A donor in a parabolic dot

The confinement has ω_x = 4, ω_y = 4 and ω_z = 0.5. In effective atomic units and without spin, H = ½p² + 8x² + 8y² + 0.125z² − 1/r. Enclose E, the lowest level with L_z = m = 1 and even parity under z → −z, in the 3D continuum.

Bounds, including intermediate ones, are rounded outwards (lower ones down, upper ones up). Gaps and percentages come from the printed numbers.

Expanded, H = H₀ − 1/r with H₀ = ½p² + 8ρ² + 0.125z², where ρ² = x² + y². Its transverse frequency is 4. Its spectrum in the sector starts at E₀ = 2·4 + 0.5·0.5 = 8.25.

Dropping the harmonic terms leaves the Coulomb level n = 2, so E ≥ −1/8. The tangent 8ρ² ≥ 3.954 − 0.48875/ρ² turns |m| = 1 into 0.15 and n into 1.15, so dropping the well in z, E ≥ 3.575. Giving 0.08p² to the attraction puts its level n = 2 at −0.125/0.16. Then H₀ − 0.08p² starts at 8.25·√0.84 ≥ 7.561. Together, E ≥ 6.779. From above, the trial function r e^(−λr) with nℓ = 2p has ⟨H⟩ = 0.5λ² − 0.5λ + 48.1875/λ², and λ = 3.3 gives E ≤ 8.220.

To prove E ≥ ε, show that H − ε has no negative eigenvalue. For a share t of the kinetic energy, write H − ε = [t(p² + λ²)/2 − 1/r] + W. The bracket is diagonal in the Sturmians, which are Coulomb functions with the common exponent λ and ⟨1/r⟩ = 1. Its entries are tλn − 1, with n = radial nodes + ℓ + 1, so only the first few are negative. If W ≥ 0, then W ≥ WP(PWP)⁻¹PW for any projector P (Aronszajn), and with P on a few Sturmians that leaves a finite matrix. For one function φ, with w = ⟨s, Wφ⟩ on each Sturmian s, the determinant changes sign, so that one negative eigenvalue is lifted, if ⟨φ, Wφ⟩ + Σw²/(tλn − 1) < 0. Sturmians left out of a table have w = 0.

Take t = 0.11, λ = 4 and ε = 6.9. Then H₀ − 0.055p² starts at 8.25·√0.89 ≥ 7.7830. That is at least ε + tλ²/2 = 7.78, so W ≥ 0. For the single Sturmian φ with nℓ = 2p,
  Wφ = [7.12/r − 14.9 + 8ρ² + 0.125z²]φ.
The table has each operator's element between s and φ at λ = 1. By scaling, w is their sum with the weights −14.9/4 = −3.725, 8/4³ = 0.125 and 0.125/4³ ≈ 0.0019531, plus 7.12 for s = φ.
s (nℓ) | overlap | ρ² | z² | w | tλn − 1 | w²/(tλn − 1)
2p | 2 | 12 | 3 | 1.1759 | −0.12 | −11.523
3p | −1 | −18 | −9/2 | 1.4662 | 0.32 | 6.7179
4p | 0 | 18√10/5 | 9√10/10 | 1.4286 | 0.76 | 2.6854
4f | 0 | −8√15/5 | 8√15/5 | −0.76249 | 0.76 | 0.76499
5p | 0 | −6√5/5 | −3√5/10 | −0.33672 | 1.2 | 0.094484
5f | 0 | 2√30/5 | −2√30/5 | 0.26958 | 1.2 | 0.060561
The last column and ⟨φ, Wφ⟩ = 1.1759 add up to −0.024 < 0. That lifts the bracket's only negative entry, so E ≥ 6.9.

Now P takes all Sturmians with n ≤ N. The upper bound is Rayleigh–Ritz's in the same shells, with its own λ, and both are checked in interval arithmetic.
N | functions | λ | t | lower | upper | gap/binding | seconds, given λ
2 | 1 | 4 | 0.11 | 6.90 | 8.4 | 1.2 | 0.008
3 | 2 | 5 | 0.0782 | 6.940 | 7.67 | 0.60 | 0.01
4 | 4 | 4 | 0.104 | 6.977 | 7.27 | 0.24 | 0.01
6 | 9 | 4 | 0.1017 | 7.005 | 7.086 | 0.067 | 0.01
8 | 16 | 5 | 0.073 | 7.0289 | 7.050 | 0.017 | 0.01
11 | 30 | 6 | 0.05478 | 7.03460 | 7.0380 | 0.0028 | 0.02
15 | 56 | 6 | 0.05475 | 7.035306 | 7.03555 | 2.0e-4 | 0.03
21 | 110 | 6 | 0.05475 | 7.0353723 | 7.0353789 | 5.4e-6 | 0.07
29 | 210 | 8 | 0.03359 | 7.035376421 | 7.035376455 | 2.8e-8 | 0.2
The binding energy obeys 1.214623545 ≤ E₀ − E ≤ 1.214623579, and relative gaps use its lower end. The earlier lower bounds fall short of the best upper one by 590% (free atom), 285% (tangent), 21% (shared kinetic energy) and 11% (one-function projection). For a host like ZnSe (mass 0.16, permittivity 9) the energy unit is 53.8 meV, so this level lies about 65.3 meV below E₀.

Keeping only the lowest angular momenta, at N = 15 and the same λ, with t searched afresh:
max ℓ | its weight in ψ at N = 29 (uncertified) | lower | upper
1 | 0.8454 | 6.963 | 7.51
3 | 0.1266 | 7.018 | 7.15
5 | 0.0227 | 7.0303 | 7.068
7 | 0.0043 | 7.0340 | 7.0444
9 | 8.3e-4 | 7.03499 | 7.0379

The best Ritz function's moments (uncertified), with the first trial's in brackets, are ⟨1/r⟩ ≈ 1.31 (1.65), ⟨ρ²⟩ ≈ 0.473 (0.551) and ⟨z²⟩ ≈ 0.480 (0.138).

Other levels, bounded the same way:
sector | level | lower | upper | level − E ≥ | ≤
m = 0, even in z | 1 | 2.4204 | 2.4205 | −4.6150 | −4.6148
m = 0, odd in z | 1 | 3.9624 | 3.9625 | −3.0730 | −3.0728
m = 1, odd in z | 1 | 8.0518 | 8.0519 | 1.0164 | 1.0166

The sector's lowest level of H + gρ² is concave in g, and its slope is the mean ⟨ρ²⟩. So the chords between lower bounds at ±g and E ≤ 7.035376455 enclose that mean.
g | lower at g | lower at −g | mean ≥ | ≤
2 | 7.931136751 | 6.023608304 | 0.447 | 0.506
0.2 | 7.129475938 | 6.940138451 | 0.4704 | 0.4762
0.02 | 7.044836895 | 7.025904417 | 0.47302 | 0.47361